Weighted clusters for the spin-1/2 Heisenberg model on the bond-decorated Shastry–Sutherland lattice, J = (0.5, 0.4, 1)

Spins 1/2 sit on the infinite Shastry–Sutherland lattice with an extra site on every bond. Its 2D cell has 14 sites (A1 to A4, B1 to B8, C1, C2), and B6(0,−1) is B6 shifted by (0,−1) cells. Each cell's 20 bonds form three symmetry classes:
class 1, J₁ = 0.5: A1–B3, A1–B4, A2–B2, A2–B5, A3–B6(0,−1), A3–B8, A4–B1, A4–B7 (making three-site paths)
class 2, J₂ = 0.4: A1–B1, A1–B2, A2–B4(1,0), A2–B6, A3–B5, A3–B7, A4–B3(0,−1), A4–B8(−1,0) (making three-site paths)
class 3, J₃ = 1: A1–C1, A2–C2, A3–C1(1,−1), A4–C2 (making three-site paths)
H = Σ J Sᵢ·Sⱼ counts each bond once, with ħ = 1. Bound the ground-state energy per site, e.

Bounds are rounded outwards (lower ones down, upper ones up). Gaps and percentages come from the printed numbers.

Let c₁, c₂, c₃ be the means of ⟨S·S⟩ over each class. Then e = (2/7)c₁ + (8/35)c₂ + (2/7)c₃. Adding angular momenta shows 2c₃ ≥ −1 on a two-arm star (C1, A1, A3(−1,1)), 2c₁ + c₂ + c₃ ≥ −3/2 on a four-arm star (A1, B1, B3, B4, C1) and 2c₁ + 2c₂ + c₃ ≥ −7/4 on a five-arm star (A1, B1, B2, B3, B4, C1). Multiplying by 1/14, 2/35 and 3/35 and summing gives e ≥ −0.3072.

Any state bounds e from above. These repeat a unit along the given cell vectors, perhaps with commuting or disjoint gates on top, so that interval arithmetic can evaluate them on the infinite lattice.
optimized unit | repeated by | e ≤
14 unentangled spins | (1,0) (0,1) | −0.2 + 10⁻⁶
14 spins with 20 commuting gates exp(−iθSᶻSᶻ), one a bond, in local axes | (1,0) (0,1) | −0.2717
one 14-site cluster | (1,0) (0,1) | −0.2691
one 14-site cluster joined by three 4-site gates | (1,0) (0,1) | −0.2782

For Anderson's cluster bound, spread one cell's total couplings, 4 for c₁, 3.2 for c₂ and 4 for c₃, over the matching terms in a cluster, to make an operator W. Averaged over its symmetry copies, ⟨W⟩ = 14e in the ground state, so e ≥ λ/14 for its lowest eigenvalue λ. The weights can be tuned, and other terms added with weights that cancel over equivalent places, since neither changes that average. These are six of 47 clusters tried with tuned weights, each the best trade-off of bound and simplicity in its size range, except IV, picked as a weaker contrast:
I, A1 with its five neighbours: A1, C1, B3, B4, B1, B2
II, a class-1 bond with its five neighbours and one further site: A1, B3, C1, B2, B4, B1, A4(0,1), A3(−1,1)
III, A1 with its five neighbours and five further sites: A1, C1, A3(−1,1), B3, B4, B1, B2, A2(−1,0), A4(0,1), B6(−1,0), B8(−1,1)
IV, an octagon with four of its twelve neighbours: A1, B2, A2, B6, A3(0,1), B7(0,1), A4(0,1), B3, C1, C2, C1(1,0), C2(0,1)
V, C1 with its two neighbours and ten further sites: C1, A1, A3(−1,1), B3, B4, B6(−1,0), B8(−1,1), A2(−1,0), A4(0,1), B1, B2, B5(−1,1), B7(−1,1)
VI, C1 with its two neighbours and twelve further sites: C1, A1, A3(−1,1), B3, B4, B6(−1,0), B8(−1,1), A2(−1,0), A4(0,1), C2(−1,0), C2(0,1), B1, B2, B5(−1,1), B7(−1,1)

The table has certified lower bounds on e, with the number of free weights in brackets. The gap is from a row's best bound to the best trial state's energy, relative to that energy's magnitude, 0.2782.
cluster | sites | bonds by class | equal weights | tuned weights | added pair terms | added four-site terms | gap | seconds
I | 6 | 2+2+1 | −0.2966 | none free | none free | none free | 6.6% | <0.1
II | 8 | 2+3+2 | −0.3312 | −0.2899 (4) | −0.2899 (11) | −0.2899 (60) | 4.2% | 0.1
III | 11 | 4+6+2 | −0.3122 | −0.2873 (4) | −0.2844 (10) | −0.2844 (100) | 2.2% | 3
IV | 12 | 4+4+4 | −0.3242 | none free | none free | none free | 17% | 0.1
V | 13 | 4+8+2 | −0.2993 | −0.2830 (1) | −0.2821 (2) | not run | 1.4% | 0.7
VI | 15 | 4+8+4 | −0.3132 | −0.2829 (2) | −0.2820 (4) | not run | 1.4% | 11
On VI, tuned weights close 87% of the gap from −0.3132 and added pair terms 2.6%. The 11 sites of III beat the 12 of IV by 0.0398.

Number the sites of V from 1 to 13. Each row's terms share its weight evenly.
for | terms | equal weight | mean in a ground state of that W | tuned weight
c₁ | 2–4, 2–5, 3–6, 3–7 | 4 | −0.335 | 4
c₂ | 2–10, 2–11, 3–12, 3–13 | 1.6 | −0.213 | 3.2
c₂ | 4–9, 5–8, 6–8, 7–9 | 1.6 | −0.455 | 0
c₃ | 1–2, 1–3 | 4 | −0.445 | 4
Equal weights let c₂ be −0.455 on 4–9 but −0.213 on the equivalent 2–10. Tuning gives these two terms the weights 0 and 0.80, and both means become −0.296 in a mixture of the tuned W's lowest states. For total Sᶻ = 5/2, 7/2, 9/2, 11/2, 13/2, W's lowest levels are −3.9612, −3.9612, −3.9612, −1.2203, 2.8000, and no other sector goes below the least of them. With these rounded weights, interval Cholesky factorization proves W ≥ −3.9613, so e ≥ −0.2830.

That optimum still tells apart operators that the lattice makes equivalent. Added terms equalize the set below.
added terms | mean beforehand | weight
S·S on 4–7, 5–6 | 0.230 | −0.7
S·S on 10–11, 12–13 | 0.250 | 0.7
The four earlier weights are now 4, 3.2, 0, 4. With this rounding, W ≥ −3.9485, so e ≥ −0.2821, a gain of 0.0009.

The best lower bound is the table's entry for VI with added pair terms, whose certificate isn't printed. So −0.2820 ≤ e ≤ −0.2782, which is 0.0782 to 0.0820 below the unentangled state's −0.2. Quantum Monte Carlo on 896 sites at temperature 1/40 gives an uncertified −0.2787 ± 0.0001, 87% of the way from the lower bound to the upper.
uncertified mean | optimum of cluster VI | best trial state | difference × coefficient in e
c₁ | −0.3350 | −0.3271 | 0.0023
c₂ | −0.2889 | −0.2774 | 0.0026
c₃ | −0.4206 | −0.4250 | −0.0013
The last column adds up to 0.0036, which differs from cluster VI's gap of 0.0038 owing to rounding.

Retuning cluster V, without added terms, at other values of J₂ gives these bounds, beside its uncertified means:
J₂ | e ≥ | c₁ | c₂ | c₃
−0.2 | −0.2558 | −0.38 | 0.21 | −0.43
0 | −0.2331 | −0.37 | 0.01 | −0.44
0.2 | −0.2532 | −0.36 | −0.22 | −0.43
0.6 | −0.3197 | −0.31 | −0.34 | −0.40
0.8 | −0.3609 | −0.29 | −0.38 | −0.37
1.2 | −0.4527 | −0.24 | −0.42 | −0.33
Used as a trial state at another J₂, the original ground state has energy e + ((4/7)c₂)(J₂ − 0.4), which can't be below that row's bound. Since e ≤ −0.2782, J₂ = 0.8 gives c₂ ≥ (−0.3609 + 0.2782)/(8/35) ≥ −0.362 and J₂ = 0.2 gives c₂ ≤ (−0.2532 + 0.2782)/(−4/35) ≤ −0.218.